Limits on short-range order in an alloy on the bcc lattice

The infinite bcc lattice consists of the integer points (x, y, z) with all three coordinates even or all odd, with metric R² = x² + y² + z². A fraction θ of the sites hold solute atoms (n = 1), and the rest host atoms (n = 0). Each symmetry class of pairs has a mean P = ⟨nᵢnⱼ⟩ and a Warren–Cowley parameter α = (P − θ²)/(θ − θ²).

class | R² | example | pairs per site
1 | 3 | (0,0,0) to (1,1,1) | 4
2 | 4 | (0,0,0) to (2,0,0) | 3
3 | 8 | (0,0,0) to (2,2,0) | 6
4 | 11 | (0,0,0) to (3,1,1) | 12

Bound α₄ from both sides, over all arrangements with (θ, α₁, α₂, α₃) = (1/4, 0.35, −0.2, 0.8), (2/5, −0.35, 0.15, −0.1), (1/4, 0.35, 0.05, 0.8) or (2/5, 0, −0.5, 0.6).

An inequality that holds in every state of a small cluster can be averaged over all the cluster's symmetry images. That makes it a linear constraint on the moments (θ, P₁, P₂, P₃, P₄) in any configuration, periodic or not. Below, a, b, c, … are the values on a cluster's sites, in order, and brackets give the classes of their pairs. Coexisting domains of periodic structures attain any weighted mean of their moments.

For (1/4, 0.35, −0.2, 0.8), P = (1 + 3α)/16.
Trivially P₁ ≥ 0, so α₁ ≥ −1/3. Let I be solute atoms only at (0,0,0), (−2,2,0), (3,1,1), (−2,0,2), (0,2,2), (1,−1,3), with periods (4,4,0), (4,0,4), (0,4,4) (32-site cell, space group Fd-3m), with moments (3/16, 0, 0, 1/16, 1/16). Let II be solute atoms only where x ≡ 0 mod 2 (2-site cell, B2 order), with moments (1/2, 0, 1/2, 1/2, 0). The mixture (4/5) I + (1/5) II attains it.
On the pair a (0,0,0), b (1,1,1) [in class 1], L₁ = ⟨a(1−b)⟩ = θ − P₁ ≥ 0.
P₁ = θ − L₁ ≤ 1/4, so α₁ ≤ 1. Let III be the pure host, with moments (0, 0, 0, 0, 0). Let IV be the pure solute, with moments (1, 1, 1, 1, 1). The mixture (3/4) III + (1/4) IV attains it.

Now fix α₁ = 0.35, so that P₁ = 41/320.
On the triangle a (0,0,0), b (2,0,0), c (1,1,1) [ac, bc in class 1; ab in 2], the integer N = a+b−c has ⟨N⟩ = θ and ⟨N²⟩ = 3θ − 4P₁ + 2P₂, so N(N−1) ≥ 0 gives L₂ = θ − 2P₁ + P₂ ≥ 0.
P₂ = 2P₁ + L₂ − θ ≥ 1/160, so α₂ ≥ −3/10. Let V be solute atoms only where x + y + z ≡ 0, 1 mod 4 (4-site cell, B32 order), with moments (1/2, 1/4, 0, 1/2, 1/4). The mixture (81/160) III + (39/80) V + (1/160) IV attains it.
On (0,0,0), (2,0,0) [in class 2], L₃ = ⟨b(1−a)⟩ = θ − P₂ ≥ 0.
P₂ = θ − L₃ ≤ 1/4, so α₂ ≤ 1. The mixture (201/320) III + (39/160) II + (41/320) IV attains it.

Now fix α₂ = −0.2, so that P₁ = 41/320 and P₂ = 1/40.
On the octahedron a (1,1,−1), b (0,0,0), c (2,0,0), d (0,2,0), e (2,2,0), f (1,1,1) [ab, ac, ad, ae, bf, cf, df, ef in 1; af, bc, bd, ce, de in 2; be, cd in 3], N = b+c+d+e−a−f has ⟨N⟩ = 2θ and ⟨N²⟩ = 6θ − 16P₁ + 10P₂ + 4P₃, so N(N−1) ≥ 0 gives L₄ = 2θ − 8P₁ + 5P₂ + 2P₃ ≥ 0.
P₃ = (8P₁ + L₄ − 2θ − 5P₂)/2 ≥ 1/5, so α₃ ≥ 11/15. Let VI be solute atoms only at (0,0,0), (0,4,0), (1,1,1), (3,1,1), (1,3,1), (0,2,2), (1,1,3), (0,0,4), with periods (2,2,2), (2,2,−4), (2,−4,2) (18-site cell, space group P-31m), with moments (4/9, 17/72, 1/9, 2/9, 5/36). The mixture (19/40) III + (9/40) VI + (3/10) V attains it.
On (0,0,0), (2,2,0) [in class 3], L₅ = ⟨b(1−a)⟩ = θ − P₃ ≥ 0.
P₃ = θ − L₅ ≤ 1/4, so α₃ ≤ 1. The mixture (33/64) III + (3/160) II + (9/20) V + (1/64) IV attains it.

Now fix α₃ = 0.8, so that P₁ = 41/320, P₂ = 1/40 and P₃ = 17/80.
On a (1,1,−1), b (−2,0,0), c (0,0,0), d (−2,2,0), e (0,2,0), f (1,1,1) [ac, ae, cf, ef in 1; af, bc, bd, ce, de in 2; be, cd in 3; ab, ad, bf, df in 4], N = a+b−c+d−e+f has ⟨N⟩ = 2θ and ⟨N²⟩ = 6θ − 8P₁ + 2P₂ − 4P₃ + 8P₄, so N(N−1) ≥ 0 gives L₆ = 2θ − 4P₁ + P₂ − 2P₃ + 4P₄ ≥ 0.
P₄ = (4P₁ + 2P₃ + L₆ − 2θ − P₂)/4 ≥ 33/320, so α₄ ≥ 13/60. Let VII be solute atoms only where x + y + z ≡ 0, 1 mod 7 (7-site cell, space group R-3m), with moments (2/7, 3/28, 0, 1/7, 1/28). Let VIII be solute atoms only where x + y − z ≡ 0, 1, 2 mod 8 (8-site cell, space group R-3m), with moments (3/8, 3/16, 1/8, 3/16, 1/16). Let IX be solute atoms only at (0,0,−2), (1,−1,−1), (−1,1,−1), (1,1,−1), (0,−2,0), (−2,0,0), (0,0,0), (−2,2,0), (−1,−1,1), (1,−1,1), (−3,1,1), (−1,1,1), (0,−2,2), (−2,0,2), (−2,2,2), (1,1,5), with periods (4,0,−4), (0,4,−4), (2,2,6) (40-site cell, space group R-3m), with moments (2/5, 41/160, 1/5, 7/40, 9/80). The mixture (43/96) III + (7/160) VII + (1/15) VIII + (1/12) IX + (43/120) V only reaches 9/40.
On a (0,0,0), b (2,0,0), c (0,2,0), d (2,2,0), e (−1,1,1), f (1,1,1), g (1,1,3) [ae, af, bf, ce, cf, df in 1; ab, ac, bd, cd, ef, fg in 2; ad, bc, eg in 3; ag, be, bg, cg, de, dg in 4], N = a+b+c+d−e−f−g has ⟨N⟩ = θ and ⟨N²⟩ = 7θ − 12P₁ + 12P₂ + 6P₃ − 12P₄, so N(N−1) ≥ 0 gives L₇ = θ − 2P₁ + 2P₂ + P₃ − 2P₄ ≥ 0.
P₄ = (θ − 2P₁ + 2P₂ + P₃ − L₇)/2 ≤ 41/320, so α₄ ≤ 7/20. Let X be solute atoms only at (0,0,0), with periods (1,1,1), (−1,3,−1), (−1,−1,3) (4-site cell, space group R-3m), with moments (1/4, 1/16, 0, 0, 1/16). The mixture (9/20) III + (3/20) X + (3/8) V + (1/40) IV attains it. These bounds on α₄ span 10% of a lone pair's range, −1/3 to 1. They rule out α₄ = 0.

For (2/5, −0.35, 0.15, −0.1), P = (4 + 6α)/25, so P₁ = 19/250, P₂ = 49/250 and P₃ = 17/125.
On a (1,1,−1), b (0,0,0), c (2,0,0), d (0,2,0), e (1,−1,1), f (−1,1,1), g (1,1,1), k (0,0,2) [ab, ac, ad, be, bf, bg, ce, cg, df, dg, ek, fk, gk in 1; ag, bc, bd, bk, eg, fg in 2; ae, af, cd, ck, dk, ef in 3; ak, cf, de in 4], N = a+b+c+d+e+f+g+k has ⟨N⟩ = 8θ and ⟨N²⟩ = 8θ + 26P₁ + 12P₂ + 12P₃ + 6P₄, so (N−3)(N−4) ≥ 0 gives L₈ = 6 − 24θ + 13P₁ + 6P₂ + 6P₃ + 3P₄ ≥ 0.
P₄ = (24θ + L₈ − 6 − 13P₁ − 6P₂ − 6P₃)/3 ≥ 31/150, so α₄ ≥ 7/36. Let XI be solute atoms only at (0,0,0), (2,0,0), (2,2,0), (−1,1,1), (1,1,3), (0,0,4), with periods (2,2,2), (2,−2,2), (4,0,−4) (16-site cell, space group Cmme), with moments (3/8, 1/16, 1/6, 1/8, 7/48). Let XII be solute atoms only where x + y + z ≡ 0, 2 mod 5 (5-site cell, space group R-3m), with moments (2/5, 1/20, 1/5, 1/5, 1/5). Let XIII be solute atoms only at (0,2,−2), (2,−2,0), (−2,0,0), (0,0,0), (2,0,0), (−2,2,0), (0,2,0), (−1,−1,1), (1,3,1), (3,3,1), (1,5,1), (2,0,2), (−1,1,3), (1,1,3), (1,3,3), (1,1,5), with periods (4,4,−2), (2,4,4), (2,−4,4) (40-site cell, space group I4₁/a), with moments (2/5, 3/40, 1/5, 2/15, 13/60). Let XIV be solute atoms only at (−1,−1,−1), (−1,1,−1), (3,1,−1), (−1,3,−1), (0,0,0), (2,4,0), (4,4,0), (1,−1,1), (1,1,1), (3,1,1), (1,3,1), (4,0,2), (0,2,2), (4,2,2), (4,4,2), (−1,−1,3), (1,−1,3), (3,3,3), (2,0,4), (0,2,4), (2,2,4), (2,4,4), with periods (6,0,0), (0,6,0), (0,0,6) (54-site cell, space group P4₂2₁2), with moments (11/27, 1/9, 4/27, 7/54, 2/9). Let XV be solute atoms only where x − 4y + z ≡ 0, 2, 8, 14, 16 mod 24 (12-site cell, space group C2/m), with moments (5/12, 1/12, 7/36, 13/72, 2/9). The mixture (4/125) XI + (3/100) XII + (43/50) XIII + (27/500) XIV + (3/125) XV only reaches 163/720.
On a (1,1,−1), b (0,0,0), c (2,0,0), d (0,2,0), e (2,2,0), f (1,−1,1), g (−1,1,1), k (1,1,1), l (3,1,1), m (1,3,1), o (0,0,2), p (2,0,2), r (0,2,2), s (2,2,2), t (1,1,3), add these lines, whose means follow the arrows:
  a + f + g + l + m + t − 3(b + c + d + e + o + p + r + s) − 8k → −26θ
  4(bk + ck + dk + ek + ko + kp + kr + ks) → 32P₁
  bc + bd + bo + ce + cp + de + dr + es + op + or + ps + rs − 2(ak + fk + gk + kl + km + kt) → 0, in class 2
  af + ag + al + am + be + bp + br + cd + co + cs + do + ds + ep + er + fg + fl + ft + gm + gt + lm + lt + mt + os + pr → 24P₃
  −(ao + ap + ar + as + bl + bm + bt + cg + cm + ct + df + dl + dt + ef + eg + et + fr + fs + gp + gs + lo + lr + mo + mp) → −24P₄
Over 2¹⁵ states the least sum is −10, so L₉ = 5 − 13θ + 16P₁ + 12P₃ − 12P₄ ≥ 0.
P₄ = (5 − 13θ + 16P₁ + 12P₃ − L₉)/12 ≤ 331/1500, so α₄ ≤ 91/360. Let XVI be solute atoms only at (0,0,0), (0,2,0), (1,−1,1), (3,1,1), (−1,3,1), (−2,0,2), (2,2,2), (1,−1,3), (−1,1,3), (1,1,3), (−1,3,3), (1,1,5), with periods (4,4,0), (4,0,4), (0,4,4) (32-site cell, space group I4₁/amd), with moments (3/8, 1/16, 7/48, 7/48, 3/16). Let XVII be solute atoms only where 2x − y + 2z ≡ 0, 2, 4 mod 7 (7-site cell, space group C2/m), with moments (3/7, 3/28, 4/21, 1/6, 1/4). The mixture (8/125) XVI + (22/25) XIII + (7/125) XVII only reaches 17/72. These bounds on α₄ span 3.5% of a lone pair's range, −2/3 to 1. They rule out α₄ = 0.

For (1/4, 0.35, 0.05, 0.8), P = (1 + 3α)/16, so P₁ = 41/320, P₂ = 23/320 and P₃ = 17/80.
On a (−1,1,−1), b (0,0,0), c (2,0,0), d (0,2,0), e (2,2,0), f (−1,1,1), g (1,1,1) [ab, ad, bf, bg, cg, df, dg, eg in 1; af, bc, bd, ce, de, fg in 2; ag, be, cd in 3; ac, ae, cf, ef in 4], N = a−b+c−d+e+f−g has ⟨N⟩ = θ and ⟨N²⟩ = 7θ − 8P₁ − 6P₃ + 8P₄, so N(N−1) ≥ 0 gives L₁₀ = 3θ − 4P₁ − 3P₃ + 4P₄ ≥ 0.
P₄ = (4P₁ + 3P₃ + L₁₀ − 3θ)/4 ≥ 1/10, so α₄ ≥ 1/5. Let XVIII be solute atoms only where x + y + z ≡ 0 mod 4 (4-site cell, D0₃ order), with moments (1/4, 0, 0, 1/4, 0). Let XIX be solute atoms only where x + y − z ≡ 0, 1, 2, 3, 4 mod 10 (10-site cell, space group R-3m), with moments (1/2, 7/20, 3/10, 3/10, 1/5). The mixture (15/32) III + (1/16) XVIII + (1/32) II + (1/4) V + (3/16) XIX attains it.
On a cluster of 18 sites, optimized weights (not listed), checked on all 2¹⁸ states, give L₁₁ = 22θ + 26P₁ + 9P₂ − 13P₃ − 44P₄ ≥ 0.
P₄ = (22θ + 26P₁ + 9P₂ − 13P₃ − L₁₁)/44 ≤ 2149/14080, so α₄ ≤ 423/880. Let XX be solute atoms only at (0,0,0), (2,0,0), (0,2,0), (2,2,0), (−1,1,1), (−1,3,1), (1,3,1), (0,−2,2), (0,0,2), (2,0,2), (2,2,2), (−1,1,3), (1,1,3), (−1,3,3), (1,3,3), (1,1,5), with periods (4,4,0), (4,0,4), (0,4,4) (32-site cell, space group R-3m), with moments (1/2, 11/64, 1/4, 1/4, 21/64). The mixture (237/448) III + (3/112) XII + (9/70) XX + (9/32) V + (11/320) IV only reaches 67/140. These bounds on α₄ span 21% of a lone pair's range, −1/3 to 1. They rule out α₄ = 0.

For (2/5, 0, −0.5, 0.6), P = (4 + 6α)/25, so P₁ = 4/25, P₂ = 1/25 and P₃ = 38/125.
On the tetrahedron a (3,1,−1), b (0,0,0), c (0,2,0), d (3,1,1) [ad, bc in 2; ab, ac, bd, cd in 4], N = a+b+c+d has ⟨N⟩ = 4θ and ⟨N²⟩ = 4θ + 4P₂ + 8P₄, so (N−1)(N−2) ≥ 0 gives L₁₂ = 1 − 4θ + 2P₂ + 4P₄ ≥ 0.
P₄ = (4θ + L₁₂ − 1 − 2P₂)/4 ≥ 13/100, so α₄ ≥ −1/8. Let XXI be solute atoms only at (0,0,0), (2,0,0), (0,2,0), with periods (2,2,2), (2,−2,2), (−2,2,2) (8-site cell, space group Im-3m), with moments (3/8, 0, 1/4, 1/4, 0). Let XXII be solute atoms only at (0,0,0), (3,1,1), (1,3,1), (2,2,2), (1,1,3), (3,3,3), with periods (4,0,0), (0,4,0), (0,0,4) (16-site cell, space group Pn-3m), with moments (3/8, 1/8, 0, 1/4, 1/8). The mixture (679/2375) VII + (276/2375) XXI + (356/2375) XXII + (234/2375) VI + (166/475) V attains it.
P₄ = (22θ + 26P₁ + 9P₂ − 13P₃ − L₁₁)/44 ≤ 1171/5500, so α₄ ≤ 97/440. Let XXIII be solute atoms only where x + y + z ≡ 0 mod 3 (3-site cell, space group P-3m1), with moments (1/3, 1/12, 0, 1/6, 1/6). The mixture (54/625) III + (216/625) XXIII + (96/625) XX + (258/625) V + (1/625) IV only reaches 11/50. These bounds on α₄ span 21% of a lone pair's range, −2/3 to 1.

The searches whose results were kept took 5 s.